Four bosons in a double well, in one dimension

Four bosons (ħ = m = 1) move in the continuum on the whole line, in the potential v(x) = −6/cosh²((x + 1.25)/0.75) − 6/cosh²((x − 1.25)/0.75). They have the softened dipolar repulsion w(r) = 1/(r² + 1)^(3/2). E is the lowest level, and E′ the second level.

Bounds, including those on v, orbital energies and Onsager's cost, are rounded outwards (lower ones down, upper ones up). Gaps and the percentage recovered come from the printed numbers.

Cutting the line at ±5 with Neumann conditions can only lower E, and v ≥ −0.002 outside. With one, two, three or four particles out there, their repulsion dropped and the rest bounded as below, the energy is at least −11.680 − 0.002 = −11.682, −8.243 − 2 × 0.002 = −8.247, −4.196 − 3 × 0.002 = −4.202 or −4 × 0.002 = −0.008. So a lower bound for |x| < 5 holds on the whole line, up to −11.682.

Inside the cuts, orbitals 1 to 5 have energies of at least −4.196, −4.105, −1.577, −0.920, −0.039. Dropping w gives E ≥ −4 × 4.196 = −16.784.

Onsager: w is positive definite, so the four particles with countercharges 1.6 and 1.6 at −1.25 and 1.25 have energy ≥ 0, self-terms included. In place of their repulsion, v gains 1.6w(|x + 1.25|) + 1.6w(|x − 1.25|), at a cost of ½(4 + 1.6² + 1.6²)w(0) + 2.56w(2.5) ≤ 4.692. The new levels inside the cuts give E ≥ −4 × 2.791 − 4.692 = −15.856, recovering 49% of w's effect (about 1.89).

A preliminary trial state gives E ≤ −14.89. Bazley's inequality w ≥ P[P(w + c)⁻¹P]⁻¹P − c holds for any projection P and shift c > 0. If P keeps the orbital products with energy under the cutoff −14.89 + 6c, all others stay at or above −14.89, and a finite matrix gives the bound. Projected singly, the pairs in the orbitals (1,1,1,1), even or odd under exchange, would trade means for harmonic means:
pair | number | ⟨w⟩ | 1/⟨1/(w + 0.2)⟩ − 0.2
(1,1) even | 6 | 0.405 | 0.205
First order is about −16.784 + 6 × 0.405 ≈ −14.354. The cutoff −13.69 keeps nine states and gives −15.039. The best trial state's main configurations in the first eight orbitals have these uncertified weights.
orbitals | energy | in that matrix's lowest state | in the best trial state (hard-wall orbitals)
(1,1,1,1) | −4 × 4.196 = −16.784 | 0.5883 | 0.5878
(1,1,2,2) | −2 × 4.196 − 2 × 4.105 = −16.602 | 0.2280 | 0.2280
(2,2,2,2) | −4 × 4.105 = −16.420 | 0.1821 | 0.1788
(1,1,1,3) | −3 × 4.196 − 1.577 = −14.165 | 0.0015 | 0.0016
(1,1,1,5) | −3 × 4.196 − 0.039 = −12.627 | left out | 0.0008
(1,1,3,3) | −2 × 4.196 − 2 × 1.577 = −11.546 | left out | 0.0005
(1,2,3,4) | −4.196 − 4.105 − 1.577 − 0.920 = −10.798 | left out | 0.0004
all others | – | 0.0001 | 0.0021

Rayleigh–Ritz with walls at ±5 gives upper bounds, and gaps are relative to w's effect, 1.89.
c | cutoff | Neumann states | lower | upper | gap | time
0.2 | −13.69 | 9 | −15.04 | −14.87 | 9.0% | 20 ms
0.5 | −11.89 | 24 | −14.967 | −14.880 | 4.6% | 30 ms
1 | −8.89 | 68 | −14.910 | −14.890 | 1.1% | 30 ms
2 | −2.89 | 371 | −14.8952 | −14.8924 | 0.15% | 80 ms
3 | 3.11 | 1155 | −14.89332 | −14.89276 | 0.030% | 0.52 s
So −14.89332 ≤ E ≤ −14.89276. Removing particles in turn leaves three particles in [−11.67826, −11.67818], costing 3.21450 to 3.21514, then two particles in [−8.24282, −8.24281], costing 3.43536 to 3.43545, then one particle in [−4.19557, −4.19556], costing 4.04724 to 4.04726.

The same method encloses the other states.
state | bound without w (inside the cuts) | main orbitals and weight | lower | upper | minus E
second level | −16.693 | (1,1,1,2), 54% | −14.21467 | −14.21394 | [0.67809, 0.67938]
third level | −16.602 | (2,2,2,2), 66% | −14.16556 | −14.16485 | [0.72720, 0.72847]

Other repulsions give:
w | E | E′ − E
0.1/(r² + 1)^(3/2) | [−16.56096, −16.56089] | [0.16832, 0.16849]
0.25/(r² + 1)^(3/2) | [−16.26022, −16.25990] | [0.24979, 0.25056]
0.5/(r² + 1)^(3/2) | [−15.7898, −15.7887] | [0.3871, 0.3895]
1.5/(r² + 1)^(3/2) | [−14.0276, −14.0231] | [0.9580, 0.9669]